Quantum free energy of scalar vibrations on the fluorite net with two types of bond at T = 1/2

The infinite fluorite net has sites A, B and C in each cell (r₁,r₂,r₃). With a bare letter meaning cell 0, the bonds of type 1 are the translates of A–B, A–B(−1,0,0), A–B(0,−1,0), B–C, B–C(−1,0,0) and B–C(0,−1,0); those of type 2 are the translates of A–B(0,0,−1) and B–C(0,0,−1). Each site has one displacement u, with mass 1. Bonds have energy ½κ(u − u′)², with κ = 3 on type 1 and 1 on type 2. With ħ and Boltzmann's constant 1, bound W, the excess of the quantum over the classical free energy per mode.

Bounds are rounded outwards (lower ones down, upper ones up), and the gaps between them come from the printed numbers.

W is the mean of g = T ln(sinh y/y), y = √x, over the eigenvalues x = ω² of D, the matrix of force constants. As a sum of T ln(1 + x/ν²) over Matsubara frequencies ν, g(x) has derivatives of alternating sign. The absolute entries of D map the site weights (1, 2, 1) to (30, 60, 30), at most 30 times as much, so x ≤ 30.

Summing the squares in a row of Dᵏ gives the diagonal of D²ᵏ.
At A and C, D²: 10² + 3×3² + 1² = 128; D⁴: 128² + 3×90² + 30² + 3×18² + 9×9² + 3×6² + 6×3² + 1² = 43448; D⁶: 3×2382² + 2120² + 810² + 3×720² + 9×360² + 3×240² + 6×120² + 3×108² + 6×54² + 40² + 9×36² + 3×18² + 3×6² = 25219904.
At B, D²: 20² + 6×3² + 2×1² = 456; D⁴: 456² + 6×90² + 2×30² + 6×18² + 6×6² = 260496; D⁶: 10800² + 6×2382² + 6×900² + 2×810² + 6×300² + 6×108² + 12×54² + 18×36² + 6×18² + 6×6² = 157526208.

For k = 0, 1, …, the moments mₖ = ⟨xᵏ⟩ begin 1, 40/3, 712/3, 15040/3, 347392/3, 8394400/3, 207966016/3, 5236871680/3. The means of (30 − x)xᵏ begin 50/3, 488/3, 6320/3, 103808/3, 2027360/3, 43865984/3.

A Gauss, Radau or Lobatto rule replaces the spectrum by a few weighted nodes with the same moments up to order K, fixing none, one or both ends of x's range as nodes. The others are the roots of a polynomial that is orthogonal under the weight which vanishes at those ends. The rule integrates a Hermite interpolant of g, whose remainder has one sign, so rules with a node at 0 give lower bounds and the others upper bounds.
K = 1: Lobatto gives (5/9) g(0) + (4/9) g(30), so W ≥ 0.685.
   Gauss gives g(40/3), so W ≤ 0.832.
K = 2: Radau gives (67/267) g(0) + (200/267) g(89/5), so W ≥ 0.781.
   Radau gives (625/759) g(244/25) + (134/759) g(30) ≈ 0.5311 + 0.2722, so W ≤ 0.804.
K = 3: Lobatto gives (811/5925) g(0) + 0.73671 g(790/61) + (493/3900) g(30) ≈ 0 + 0.59830 + 0.19489, so W ≥ 0.7931.
   Gauss, from the roots of 67x² − 2080x + 11832, gives 0.63645 g(7.5007) + 0.363554 g(23.5441) ≈ 0.32901 + 0.46891, so W ≤ 0.7980.
K = 4: Radau, from the roots of 493x² − 16600x + 110112, gives (241/4588) g(0) + 0.642602 g(9.08393) + 0.304870 g(24.5875) ≈ 0 + 0.390426 + 0.406127, so W ≥ 0.79655.
   Radau, from the roots of 811x² − 21940x + 111624, gives 0.55999 g(6.7938) + 0.376905 g(20.2592) + 0.0631014 g(30) ≈ 0.26596 + 0.43409 + 0.09729, so W ≤ 0.79734.
K = 5: Lobatto, from the roots of 4651x² − 144655x + 884034, gives 0.03776 g(0) + 0.612214 g(8.35663) + 0.3147569 g(22.74528) + 0.035268 g(30) ≈ 0 + 0.346825 + 0.395618 + 0.054374, so W ≥ 0.79681.
   Gauss, from the roots of 482x³ − 20605x² + 243488x − 772680, gives 0.3292676 g(5.141052) + 0.41055 g(12.341) + 0.26018 g(25.267) ≈ 0.122623 + 0.320737 + 0.353674, so W ≤ 0.79704.
K = 6: Radau, from the roots of 32195x³ − 1657678x² + 25737980x − 114456252, gives 0.028842147 g(0) + 0.55421386 g(7.676410) + 0.21514920 g(17.81231) + 0.20179479 g(25.99995) ≈ 0 + 0.292204 + 0.224525 + 0.280170, so W ≥ 0.796899.
   Radau, from the roots of 83455x³ − 3104744x² + 29636230x − 70075896, gives 0.163767 g(3.57442) + 0.523812 g(9.90043) + 0.2886737 g(23.72776) + 0.0237471 g(30) ≈ 0.044013 + 0.341842 + 0.374494 + 0.036612, so W ≤ 0.796961.

Gaps are relative to the last row's midpoint, W ≈ 0.797, and K = 9 is skipped.
K | W ≥ | W ≤ | gap/W
6 | 0.796899 | 0.796961 | 0.0078%
7 | 0.796928 | 0.796946 | 0.0023%
8 | 0.7969393 | 0.7969431 | 0.00048%
10 | 0.79694087 | 0.79694122 | 4.4×10⁻⁵%
These rules and 16 exact moments took 0.08 s. The Wigner–Kirkwood series begins 10/9 − 89/135 + 1504/1701 − 21712/14175 ≈ −0.1957, with growing terms from the second on. Over a range of T, K = 8 gives:
T | W ≥ | W ≤
2 | 0.268256 | 0.268257
1 | 0.492671 | 0.492672
1/2 | 0.796939 | 0.796944
1/4 | 1.09949 | 1.09967
1/8 | 1.33552 | 1.33637

Doubling the mass of every A changes the moments to 1, 35/3, 203, 12695/3, 284383/3, …, and K = 10 then gives 0.70288461 ≤ W′ ≤ 0.70288490. The reduced isotopic partition-function ratio r per A has ln r = 3(W − W′)/T, so 0.5643358 ≤ ln r ≤ 0.5643397, where Bigeleisen and Mayer's first-order formula gives 0.833.